Stability against breakup of charges (+2, +2, −1, −3) of masses (1.5, 1.5, 1, 1)

Four point charges move in continuous three-dimensional space, with H = Σ pᵢ²/2mᵢ + Σᵢ<ⱼ qᵢqⱼ/rᵢⱼ and ħ = 1. Particles 1 to 4 have charges +2, +2, −1, −3 and masses 1.5, 1.5, 1, 1. E is the bottom of the spectrum, at zero total momentum, with identical particles symmetric in space. Labels such as 13 name groups of particles. Is there a bound state, and by how much?

All bounds are rounded outwards (lower ones down, upper ones up). Percentages come from the printed numbers and, except the first trial function's, are rounded down.

By the HVZ theorem the continuum starts at the lowest breakup into two fragments. A trial energy proves binding only against lower bounds on those. A fragment with no attraction counts as 0, and a pair with attraction −g/r and ν = 1/mᵢ + 1/mⱼ has −g²/(2ν). Triples are bounded below by a verified local energy (Barta) or by their pairs. Upper bounds come from Gaussians or from their own breakups. Rounded outwards:
13, 23: g = 2, ν = 5/3, energy −1.2
14, 24: g = 6, ν = 5/3, energy −10.8
123: [−1.2023, −1.2000], not shown to be below its pair 13
124: [−14.2964, −14.2578], at least 32% below its pair 14
134, 234: [−10.8129, −10.8000], not shown to be below its pair 14

The breakups, up to symmetry, are:
fragments | their charges | energy
124 + 3 | +1, −1 | [−14.2964, −14.2578]
13 + 24 | +1, −1 | −12
134 + 2 | −2, +2 | [−10.8129, −10.8000]
123 + 4 | +3, −3 | [−1.2023, −1.2000]
12 + 34 | +4, −4 | 0
The lowest is 124 + 3. If the lowest breakup has oppositely charged fragments, their 1/r tail binds them. Here every breakup is of that type. So the system is bound whatever a trial function gives.

A first trial function is exp(−Σ aᵢⱼrᵢⱼ²), with a₁₃ = a₂₃ = 0.099, a₁₄ = a₂₄ = 2.1 and the rest zero. Its kinetic energy is (3/2)Σaν ≈ (3/2)(2 × 0.099 × 5/3 + 2 × 2.1 × 5/3) ≈ 11.00. Each ⟨1/r⟩ is √(8/(πΩ)), where Ω is the pair's resistance in a network of conductances aᵢⱼ: Ω₁₂ = 0.9095, Ω₁₃ = Ω₂₃ = 5.278, Ω₁₄ = Ω₂₄ = 0.4655, Ω₃₄ = 5.289. The potential energy is 4 × 1.673 − 4 × 0.6946 − 12 × 2.339 + 3 × 0.6939 ≈ −22.07. The total, about −11.07, is 23% short of −14.2964.

Sums of such Gaussians, symmetrized and with every aᵢⱼ locally optimized as a random search adds terms, under a growing cap on their widths, give in ball arithmetic the upper bounds U. Margins are relative, and rounded down.
Gaussians | U | margin below −14.2964 | below −14.2578 (no proof) | seconds
1 | −12.73 | −11.0% | −10.8% | 0.02
3 | −14.30 | 0.0251% | 0.295% | 0.06
8 | −14.58 | 1.98% | 2.25% | 0.2
20 | −14.6703 | 2.61% | 2.89% | 0.9
60 | −14.6895 | 2.74% | 3.02% | 2.7
200 | −14.6907 | 2.75% | 3.03% | 13

U first passes −14.2964 with three Gaussians. The system is bound, by at least 0.394. A separate splitting of H into triples gives E ≥ −15.113, so the binding energy is at most 0.856.

In the last trial state (⟨1/r⟩ is rounded so as to raise the energy, and ⟨r⟩ is uncertified):
pairs | qᵢqⱼ | ⟨1/r⟩ | ⟨r⟩ | ⟨r⟩ of the pair alone
12 | +4 | 1.7139 | 0.752 | –
13, 23 | −2 | 0.80951 | 1.82 | 1.25
14, 24 | −6 | 2.9388 | 0.539 | 0.417
34 | +3 | 0.75596 | 1.85 | –